Exactly solvable pieces for the spin-3/2 Heisenberg model on a bond-depleted face-centred cubic lattice, J = (1, 1, 1/2)

Spins 3/2 sit on an infinite face-centred cubic lattice with 1/3 of its bonds removed. Its 3D cell has two sites (A1, A2), and A2(1,−1,0) is A2 shifted by (1,−1,0) cells. Each cell's eight bonds form three symmetry classes:
class 1, J₁ = 1: A1–A2, A1–A2(1,−1,0) (making chains)
class 2, J₂ = 1: A1–A1(0,1,0), A1–A1(0,1,1), A2–A2(0,1,0), A2–A2(0,1,1) (making sheets)
class 3, J₃ = 1/2: A1–A2(0,−1,0), A1–A2(1,0,1) (making chains)
H = Σ J Sᵢ·Sⱼ counts each bond once, with ħ = 1. Bound the ground-state energy per site, e.

Decimal bounds are rounded outwards (lower ones down, upper ones up). Gaps and percentages come from the printed numbers.

Let cₖ be the mean of ⟨S·S⟩ over class k. The classes have 1, 2 and 1 bonds per site, so e = c₁ + 2c₂ + (1/2)c₃. An operator inequality on a small piece, averaged over its symmetry copies, constrains c₁, c₂ and c₃ in any state. Minimizing e under such constraints gives a lower bound. A piece's sites are numbered as listed, and a sum of spins shares its letter with its quantum number.

Single bonds allow −15/4 ≤ c₁, c₂, c₃ ≤ 9/4, so e ≥ −105/8, with the optimum c = (−15/4, −15/4, −15/4).

Stars.
(a) On the six-arm star {A1, A2, A1(0,1,0), A1(0,−1,0), A1(0,1,1), A1(0,−1,−1), A2(1,−1,0)}, K = S₂+…+S₇ and T = S₁+K give S₁·K = (1/2)T(T+1) − (1/2)K(K+1) − 15/8, with minimum −15 at (K, T) = (9, 15/2) (next −27/2 at (8, 13/2), then −12 at (7, 11/2)). Its bonds 1–2, 1–7 (class 1) and 1–3, 1–4, 1–5, 1–6 (class 2) give 2c₁ + 4c₂ ≥ −15, which the last optimum's −45/2 violates.
(b) On the eight-arm star {A1, A2, A1(0,1,0), A1(0,−1,0), A2(0,−1,0), A1(0,1,1), A1(0,−1,−1), A2(1,−1,0), A2(1,0,1)}, K = S₂+…+S₉ and T = S₁+K give S₁·K = (1/2)T(T+1) − (1/2)K(K+1) − 15/8, with minimum −39/2 at (K, T) = (12, 21/2) (next −18 at (11, 19/2), then −33/2 at (10, 17/2)). Its bonds 1–2, 1–8 (class 1), 1–3, 1–4, 1–6, 1–7 (class 2) and 1–5, 1–9 (class 3) give 2c₁ + 4c₂ + 2c₃ ≥ −39/2, which the last optimum's −30 violates.
By (a) and (b), e = (1/4)(2c₁ + 4c₂) + (1/4)(2c₁ + 4c₂ + 2c₃) ≥ −15/4 − 39/8 = −69/8, now at c = (−9/4, −21/8, −9/4).

Simplices.
(c) On the triangle {A1, A2, A2(0,−1,0)}, T = S₁+S₂+S₃ gives S₁·S₂ + S₁·S₃ + S₂·S₃ = (1/2)T(T+1) − 45/8, with minimum −21/4 at T = 1/2 (next −15/4 at 3/2, then −5/4 at 5/2). Its bonds 1–2 (class 1), 2–3 (class 2) and 1–3 (class 3) give c₁ + c₂ + c₃ ≥ −21/4, which the last optimum's −57/8 violates.
The new optimum also rests on a piece of an earlier kind.
(d) On the four-arm star {A1, A1(0,1,0), A1(0,−1,0), A1(0,1,1), A1(0,−1,−1)}, K = S₂+S₃+S₄+S₅ and T = S₁+K give S₁·K = (1/2)T(T+1) − (1/2)K(K+1) − 15/8, with minimum −21/2 at (K, T) = (6, 9/2) (next −9 at (5, 7/2), then −15/2 at (4, 5/2)). Its four bonds of class 2 give 4c₂ ≥ −21/2, which the last optimum's −21/2 just meets.
By (d), (a) and (c), e = (1/8)(4c₂) + (1/4)(2c₁ + 4c₂) + (1/2)(c₁ + c₂ + c₃) ≥ −21/16 − 15/4 − 21/8 = −123/16, now at c = (−9/4, −21/8, −3/8).

Complete multipartite pieces gain nothing, as c = (−9/4, −21/8, −3/8) still satisfies all 3 inequalities kept for these pieces, which aren't listed here.

Pieces with weighted inner bonds.
(e) On the 7-site piece {A1, A1(0,−1,0), A1(0,1,1), A2, A1(0,1,0), A1(0,−1,−1), A2(1,−1,0)}, K = S₄+S₅, L = S₆+S₇, M = S₂+S₃+K+L and T = S₁+M give 2S₁·M + S₆·S₇ + S₄·S₅ = T(T+1) − M(M+1) + (1/2)L(L+1) + (1/2)K(K+1) − 45/4, with minimum −51/2 at (K, L, M, T) = (2, 2, 7, 11/2), (2, 3, 8, 13/2) and (3, 3, 9, 15/2) (next −49/2 at (1, 2, 6, 9/2) and (1, 3, 7, 11/2)), up to swapping like groups of sites. Its bonds 1–4, 1–7 (class 1), 1–2, 1–3, 1–5, 1–6 (class 2) and 4–5, 6–7 (class 3), counted with their weights, give 4c₁ + 8c₂ + 2c₃ ≥ −51/2, which the last optimum's −123/4 violates.
By (e), e = (1/4)(4c₁ + 8c₂ + 2c₃) ≥ −51/8, now at c = (−3, −9/4, 9/4).

Trial states give upper bounds.
Put A2 down and A1 up, reversing with each step along the first or second axis. Then 2 of 2, 4 of 4 and 0 of 2 bonds are antiparallel, so c = (−9/4, −9/4, 9/4) and e ≤ −45/8 = −5.625.
On each antiparallel bond, with i up and j down, now apply exp(−2iθ SˣᵢSʸⱼ), and write s = sin θ, u = cos θ. These gates commute, and a partner of spin S shortens a site's mean spin by u^(2S). Summing 2S over a site's partners gives m = 18. With g = uᵐ⁻¹, a gated bond's ⟨S·S⟩ is multiplied by gᵢgⱼ + s(gᵢ + gⱼ), and any other's by u^(2S) for each partner that its ends don't share:
  c₁ = −(9/4)u³⁴ − (9/2)su¹⁷
  c₂ = −(9/4)u³⁴ − (9/2)su¹⁷
  c₃ = (9/4)u²⁴
At s = 0.06, c ≈ (−2.37804, −2.37804, 2.15470) and e ≤ −6.0567.

Each row keeps the pieces above it, except in the last column. Gaps run from the exact fractions above to the −6.0567 of the gated state, relative to its magnitude.
pieces added | inequalities kept for these pieces (the strongest for each left side) | e ≥ | gap | e ≥ from these and single bonds
single bonds | 6 | −13.1250 | 117% | −13.1250
stars | 18 | −8.6250 | 42% | −8.6250
simplices | 1 | −7.6875 | 27% | −10.1250
complete multipartite pieces | 3 | −7.6875 | 27% | −10.5000
pieces with weighted inner bonds | 190 | −6.3750 | 5.3% | −6.3750
The last column also rests on:
  2c₂ + 2c₃ ≥ −12, from equal weights on the square {A1, A2, A1(0,1,0), A2(0,−1,0)} (opposite corners first)
  4c₂ ≥ −12, from equal weights on the square {A1, A1(0,0,1), A1(0,−1,0), A1(0,1,1)} (opposite corners first)
  2c₁ + 2c₂ ≥ −12, from equal weights on the square {A1, A2(1,0,0), A1(0,1,0), A2(1,−1,0)} (opposite corners first)
  for simplices, e = (1/2)c₁ + (3/2)c₂ + (1/2)(c₁ + c₂ + c₃) ≥ −15/8 − 45/8 − 21/8 = −81/8
  for complete multipartite pieces, e = (1/4)(2c₂ + 2c₃) + (1/8)(4c₂) + (1/2)(2c₁ + 2c₂) ≥ −3 − 3/2 − 6 = −21/2
Of the inequalities kept in all rows together, 204 aren't printed above, as no bound in the table needs them.

So −6.3750 ≤ e ≤ −6.0567. With e ≤ −6.0567, single bonds and the lettered inequalities force c₁ ≤ 1.012; −2.625 ≤ c₂ ≤ −1.037; c₃ ≥ −3.637.

Varying J₂ alone also uses:
  4c₁ + c₂ + 2c₃ ≥ −57/4, from weights 2 (1–2, 1–3, 1–4) and 1 (3–4) on the tailed triangle {A1, A2(1,−1,0), A2, A2(0,−1,0)}
  4c₁ + 4c₂ + 2c₃ ≥ −33/2, from weights 2 (1–2, 1–3, 1–4, 1–5) and 1 (2–3, 4–5) on the bow tie {A1, A2, A1(0,1,0), A1(0,−1,−1), A2(1,−1,0)}
  4c₁ + 2c₂ + 4c₃ ≥ −33/2, from weights 2 (1–2, 1–3, 1–4, 1–5) and 1 (2–3, 4–5) on the bow tie {A1, A2, A2(0,−1,0), A2(1,−1,0), A2(1,0,1)}
  7c₁ + 2c₂ + 2c₃ ≥ −93/4, from weights 3 (4–5) and 2 (1–2, 1–3, 1–4, 1–5) on the 5-site piece {A1, A2, A2(1,−1,0), A1(0,−1,0), A2(0,−1,0)}
  10c₁ + 8c₂ + 6c₃ ≥ −39, from weights 3 (6–7, 8–9), 2 (1–2, 1–3, 1–4, 1–5, 1–6, 1–7, 1–8, 1–9) and 1 (2–3, 4–5) on the four-triangle windmill {A1, A2, A1(0,1,0), A1(0,−1,−1), A2(1,−1,0), A1(0,−1,0), A2(0,−1,0), A1(0,1,1), A2(1,0,1)}
  20c₁ + 16c₂ + 14c₃ ≥ −159/2, from weights 6 (6–7, 8–9), 4 (1–2, 1–3, 1–4, 1–5, 1–6, 1–7, 1–8, 1–9) and 3 (2–3, 4–5) on the four-triangle windmill {A1, A2, A1(0,1,0), A1(0,−1,−1), A2(1,−1,0), A1(0,−1,0), A2(0,−1,0), A1(0,1,1), A2(1,0,1)}
The bound is then a broken line:
J₂ | optimal c | e ≥
0 to 1/8 | (−3, 9/4, −9/4) | −33/8 + (9/2)J₂
1/8 to 7/40 | (−3, 0, −9/8) | −57/16
7/40 to 8/29 | (−151/52, −25/52, −51/52) | −353/104 − (25/26)J₂
8/29 to 7/22 | (−35/12, −2/3, −3/4) | −79/24 − (4/3)J₂
7/22 to 1/2 | (−3, −9/8, 0) | −3 − (9/4)J₂
1/2 to 1 | (−3, −9/4, 9/4) | −15/8 − (9/2)J₂
1 to 2 | (−3/4, −21/8, −3/4) | −9/8 − (21/4)J₂